A particle in a polyomino of 18 squares

A B · · · · ·
· C D · · · ·
· E F G H · ·
· I J K L M N
O P Q · R · ·

A to R are unit squares. Bound the lowest eigenvalue λ of the continuum −∇² in the lettered region, with ψ = 0 on its walls. How much does λ rise when one square is removed?

Bounds, including those on each rise, are rounded outwards (lower ones down, upper ones up). Gaps and rises come from the printed bounds.

Enlarging the region lowers λ, so the enclosing 7×5 box gives λ ≥ π²(1/49 + 1/25) ≥ 0.5962. Rounding it into a disc of the same area 18 also lowers it (Faber–Krahn), so λ ≥ 2.4048²π/18 ≥ 1.009. Along a wall-to-wall chord of length ℓ, the kinetic energy is at least π²/ℓ² per unit probability. Summed over the axis-parallel chords through a point, 1/ℓ² is 1/36 + 1/25 = 61/900 in I; 1/36 + 1/16 = 13/144 in J; 1/25 + 1/16 = 41/400 in E; 1/16 + 1/16 = 1/8 in F; 1/36 + 1/9 = 5/36 in L; 1/25 + 1/9 = 34/225 in P; and no less in A, B, C, D, G, H, K, M, N, O, Q and R. So λ ≥ 61π²/900 ≥ 0.6689.

The inscribed 2×4 rectangle CDEFIJPQ gives λ ≤ 5π²/16 ≤ 3.085. A better trial state mixes the normalized ground states of two rectangles, each extended by zero: u₁ on CDEFIJPQ (2×4, level 3.085) and u₂ on EFGHIJKL (4×2, level 3.085). Where they overlap, (∫uᵢuⱼ, ∫∇uᵢ·∇uⱼ) is (0.509, 0.629) for u₁u₂. These are rounded to the safe side, and ψ = u₁ + u₂ has ∫ψ² ≥ 3.018 and ∫|∇ψ|² ≤ 7.428, so λ ≤ 2.462.

Hersch's method gives each shared edge its own number p, and adds p∫ψ² over that edge to the energy on one side and −p∫ψ² on the other, which changes nothing in total. Each square then separates into intervals with these Robin coefficients at their ends (∞ at walls), and λ is at least the lowest square's level. The table gives each interval's two coefficients and its ground state, with rounded constants and coordinates measured within the square, and adds up the exact levels, each rounded down.

square | x ends: ground state | y ends: ground state | level ≥
A | (∞, −2.83): sinh(2.81x) | (∞, ∞): sin(πy) | −7.894 + 9.869 = 1.975
B | (2.83, ∞): sin(2.43(1−x)) | (−2.06, ∞): sinh(1.98(1−y)) | 5.913 − 3.935 = 1.978
C | (∞, −0.22): sin(1.42x) | (−0.69, 2.06): sinh(0.188(1−y) + 0.091) | 2.007 − 0.036 = 1.971
D | (0.22, ∞): sin(1.70(1−x)) | (−1.29, ∞): sinh(0.960(1−y)) | 2.888 − 0.923 = 1.965
E | (∞, −0.48): sin(1.19x) | (0, 0.69): cos(0.746y) | 1.407 + 0.556 = 1.963
F | (0.48, 0.73): cos(1.04x − 0.43) | (0, 1.29): cos(0.941y) | 1.086 + 0.884 = 1.970
G | (−0.73, 0.96): sinh(0.662(1−x) + 0.85) | (−0.03, ∞): sin(1.55(1−y)) | −0.439 + 2.407 = 1.968
H | (−0.96, ∞): sin(0.345(1−x)) | (−0.29, ∞): sin(1.36(1−y)) | 0.119 + 1.851 = 1.970
I | (∞, −0.43): sin(1.24x) | (0.53, 0): cos(0.670(1−y)) | 1.527 + 0.448 = 1.975
J | (0.43, 0.73): cos(1.02x − 0.40) | (1.38, 0): cos(0.962(1−y)) | 1.040 + 0.925 = 1.965
K | (−0.73, 0.66): cosh(0.751(1−x) + 1.4) | (∞, 0.03): sin(1.59y) | −0.565 + 2.527 = 1.962
L | (−0.66, 2.81): sin(0.414(1−x) + 0.15) | (2.83, 0.29): sin(1.34y + 0.44) | 0.171 + 1.798 = 1.969
M | (−2.81, 2.83): sinh(2.81(1−x) + 2.8) | (∞, ∞): sin(πy) | −7.896 + 9.869 = 1.973
N | (−2.83, ∞): sinh(2.81(1−x)) | (∞, ∞): sin(πy) | −7.894 + 9.869 = 1.975
O | (∞, −2.83): sinh(2.81x) | (∞, ∞): sin(πy) | −7.894 + 9.869 = 1.975
P | (2.83, −0.41): sin(0.826x + 0.28) | (∞, −0.53): sin(1.13y) | 0.682 + 1.284 = 1.966
Q | (0.41, ∞): sin(1.80(1−x)) | (∞, −1.38): sinh(1.11y) | 3.223 − 1.231 = 1.992
R | (∞, ∞): sin(πx) | (∞, −2.83): sinh(2.81y) | 9.869 − 7.894 = 1.975

Hence λ ≥ 1.962, set by K. Subdividing tightens this. Each row below uses the optimal p on its grid for the lower bound, and Rayleigh–Ritz with piecewise biquadratic functions for the upper one. Graded parts grow as 1:3:5:… from both ends.

parts per side | numbers p | functions | lower | upper | gap/upper | time
1 | 22 | 45 | 1.969 | 2.166 | 9.1% | 8 ms
2 equal | 116 | 233 | 2.042 | 2.144 | 4.8% | 30 ms
4 equal | 520 | 1041 | 2.088 | 2.135 | 2.2% | 50 ms
8 equal | 2192 | 4385 | 2.111 | 2.132 | 0.98% | 0.2 s
8 graded | 2192 | 4385 | 2.119 | 2.131 | 0.56% | 0.4 s
16 graded | 8992 | 17985 | 2.1267 | 2.1298 | 0.15% | 1.3 s

The certificate's 1.962 closes 85% of the gap between Faber–Krahn's 1.009 and the upper bound 2.1298.

Removing a square can only raise λ. The same method encloses the new level, here for seven of the squares, favouring the well-occupied ones, beside the (uncertified) probability that each held before. Rises are measured from [2.1267, 2.1298].

removed | probability | lower | upper | rise
C, which cuts off AB | 2.3% | 2.360 | 2.368 | 10% to 12%
E | 10% | 2.992 | 3.004 | 40% to 42%
F | 25% | 4.053 | 4.069 | 90% to 92%
G | 8.3% | 2.831 | 2.837 | 32% to 34%
I | 11% | 2.993 | 3.005 | 40% to 42%
J | 25% | 4.069 | 4.086 | 91% to 93%
Q | 2.8% | 2.458 | 2.464 | 15% to 16%